The curvature of the energy in N for hard-core bosons on a trigonal bipyramid

The bonds ⟨ij⟩ are 1–2, 1–3, 1–4, 1–5, 2–3, 2–4, 2–5, 3–4, 3–5. N bosons, at most one to a site, have H = Σ [V nᵢnⱼ − t(bᵢ†bⱼ + bⱼ†bᵢ)]. With E(N) the lowest eigenvalue, is G = E(N + 1) + E(N − 1) − 2E(N) positive?
  (a) N = 2; t = 1; V = −1
  (b) N = 2; t = 1; V = 1
  (c) N = 2; t = 2 on 1–2, 1–3, 2–3 and 1 elsewhere; V = 1 on 1–2, 1–3, 2–3 and 3 elsewhere

Bounds are rounded outwards (lower ones down, upper ones up). Percentages come from the rounded numbers as printed.

(a) Take N = 1. No off-diagonal element is positive, so by Perron–Frobenius some ground state is nonnegative and has every symmetry. Up to the site permutations (1 2 3), (1 2) and (4 5), the amplitudes (with their weights) are ψ₁ on 10000 (3), ψ₂ on 00010 (2). The weight w counts the configurations that share an amplitude. H is symmetric for the squared norm Σ wψ², and ⟨H⟩ = Σ wψ(Hψ)/Σ wψ². On the amplitudes, H acts as
  (Hψ)₁ = −2ψ₁ − 2ψ₂
  (Hψ)₂ = −3ψ₁
For any positive ψ, the lowest level is a weighted average of the entry-by-entry ratios Hψ/ψ, as the overlap of ψ with that nonnegative ground state shows. So the least ratio is a lower bound (Barta), while ⟨H⟩ is an upper bound. ψ = (17, 14) gives Hψ = (−62, −51), with ratios of about −3.65, −3.64. The least gives E(1) ≥ −62/17 ≥ −3.6471, and ⟨H⟩ = (−3162 − 1428)/(867 + 392) = −4590/1259 ≤ −3.6457.

Take N = 2. The amplitudes (with their weights) are ψ₁ on 11000 (3), ψ₂ on 10010 (6), ψ₃ on 00011 (1). Now
  (Hψ)₁ = −3ψ₁ − 4ψ₂
  (Hψ)₂ = −2ψ₁ − 3ψ₂ − ψ₃
  (Hψ)₃ = −6ψ₂
ψ = (24, 20, 19) gives Hψ = (−152, −127, −120), with ratios of about −6.33, −6.35, −6.32. The least gives E(2) ≥ −6.35, and ⟨H⟩ = (−10944 − 15240 − 2280)/(1728 + 2400 + 361) ≤ −6.3408.

Take N = 3. The amplitudes (with their weights) are ψ₁ on 11100 (1), ψ₂ on 11010 (6), ψ₃ on 10011 (3). Now
  (Hψ)₁ = −3ψ₁ − 6ψ₂
  (Hψ)₂ = −ψ₁ − 5ψ₂ − 2ψ₃
  (Hψ)₃ = −4ψ₂ − 4ψ₃
ψ = (40, 34, 33) gives Hψ = (−324, −276, −268), with ratios of about −8.1, −8.12, −8.12. The least gives E(3) ≥ −268/33 ≥ −8.1213, and ⟨H⟩ = (−12960 − 56304 − 26532)/(1600 + 6936 + 3267) ≤ −8.1162.

Hence G ≥ −8.1213 − 3.6471 − 2·(−6.3408) = 0.9132 and G ≤ −8.1162 − 3.6457 − 2·(−6.35) = 0.9381, a range of 2.7% of the uncertified numerical value 0.920. So G > 0, and at any chemical potential μ strictly between −2.6937 and −1.7805, E − μN is lower at N = 2 than at 1 or 3.

(b) Take N = 1. Up to the site permutations (1 2 3), (1 2) and (4 5), the amplitudes (with their weights) are ψ₁ on 10000 (3), ψ₂ on 00010 (2). Now
  (Hψ)₁ = −2ψ₁ − 2ψ₂
  (Hψ)₂ = −3ψ₁
ψ = (17, 14) gives Hψ = (−62, −51), with ratios of about −3.65, −3.64. The least gives E(1) ≥ −62/17 ≥ −3.6471, and ⟨H⟩ = (−3162 − 1428)/(867 + 392) = −4590/1259 ≤ −3.6457.

Take N = 2. The amplitudes (with their weights) are ψ₁ on 11000 (3), ψ₂ on 10010 (6), ψ₃ on 00011 (1). Now
  (Hψ)₁ = −ψ₁ − 4ψ₂
  (Hψ)₂ = −2ψ₁ − ψ₂ − ψ₃
  (Hψ)₃ = −6ψ₂
ψ = (18, 16, 21) gives Hψ = (−82, −73, −96), with ratios of about −4.56, −4.56, −4.57. The least gives E(2) ≥ −32/7 ≥ −4.5715, and ⟨H⟩ = (−4428 − 7008 − 2016)/(972 + 1536 + 441) = −4484/983 ≤ −4.5615.

Take N = 3. The amplitudes (with their weights) are ψ₁ on 11100 (1), ψ₂ on 11010 (6), ψ₃ on 10011 (3). Now
  (Hψ)₁ = 3ψ₁ − 6ψ₂
  (Hψ)₂ = −ψ₁ + ψ₂ − 2ψ₃
  (Hψ)₃ = −4ψ₂
ψ = (28, 27, 38) gives Hψ = (−78, −77, −108), with ratios of about −2.79, −2.85, −2.84. The least gives E(3) ≥ −77/27 ≥ −2.8519, and ⟨H⟩ = (−2184 − 12474 − 12312)/(784 + 4374 + 4332) = −2697/949 ≤ −2.8419.

Hence G ≥ −2.8519 − 3.6471 − 2·(−4.5615) = 2.624 and G ≤ −2.8419 − 3.6457 − 2·(−4.5715) = 2.6554, a range of 1.2% of the numerical value 2.635. So G > 0, and at any chemical potential μ strictly between −0.9144 and 1.7096, E − μN is lower at N = 2 than at 1 or 3.

(c) Take N = 1. Up to the site permutations (1 2 3), (1 2) and (4 5), the amplitudes (with their weights) are ψ₁ on 10000 (3), ψ₂ on 00010 (2). Now
  (Hψ)₁ = −4ψ₁ − 2ψ₂
  (Hψ)₂ = −3ψ₁
ψ = (12, 7) gives Hψ = (−62, −36), with ratios of about −5.17, −5.14. The least gives E(1) ≥ −31/6 ≥ −5.1667, and ⟨H⟩ = (−2232 − 504)/(432 + 98) = −1368/265 ≤ −5.1622.

Take N = 2. The amplitudes (with their weights) are ψ₁ on 11000 (3), ψ₂ on 10010 (6), ψ₃ on 00011 (1). Now
  (Hψ)₁ = −3ψ₁ − 4ψ₂
  (Hψ)₂ = −2ψ₁ − ψ₂ − ψ₃
  (Hψ)₃ = −6ψ₂
ψ = (28, 17, 19) gives Hψ = (−152, −92, −102), with ratios of about −5.43, −5.41, −5.37. The least gives E(2) ≥ −38/7 ≥ −5.4286, and ⟨H⟩ = (−12768 − 9384 − 1938)/(2352 + 1734 + 361) ≤ −5.4171.

Take N = 3. The amplitudes (with their weights) are ψ₁ on 11100 (1), ψ₂ on 11010 (6), ψ₃ on 10011 (3). Now
  (Hψ)₁ = 3ψ₁ − 6ψ₂
  (Hψ)₂ = −ψ₁ + 3ψ₂ − 2ψ₃
  (Hψ)₃ = −4ψ₂ + 2ψ₃
ψ = (40, 27, 35) gives Hψ = (−42, −29, −38), with ratios of about −1.05, −1.07, −1.09. The least gives E(3) ≥ −38/35 ≥ −1.0858, and ⟨H⟩ = (−1680 − 4698 − 3990)/(1600 + 4374 + 3675) ≤ −1.0745.

Hence G ≥ −1.0858 − 5.1667 − 2·(−5.4171) = 4.5817 and G ≤ −1.0745 − 5.1622 − 2·(−5.4286) = 4.6205, a range of 0.84% of the numerical value 4.598. So G > 0, and at any chemical potential μ strictly between −0.2504 and 4.3313, E − μN is lower at N = 2 than at 1 or 3.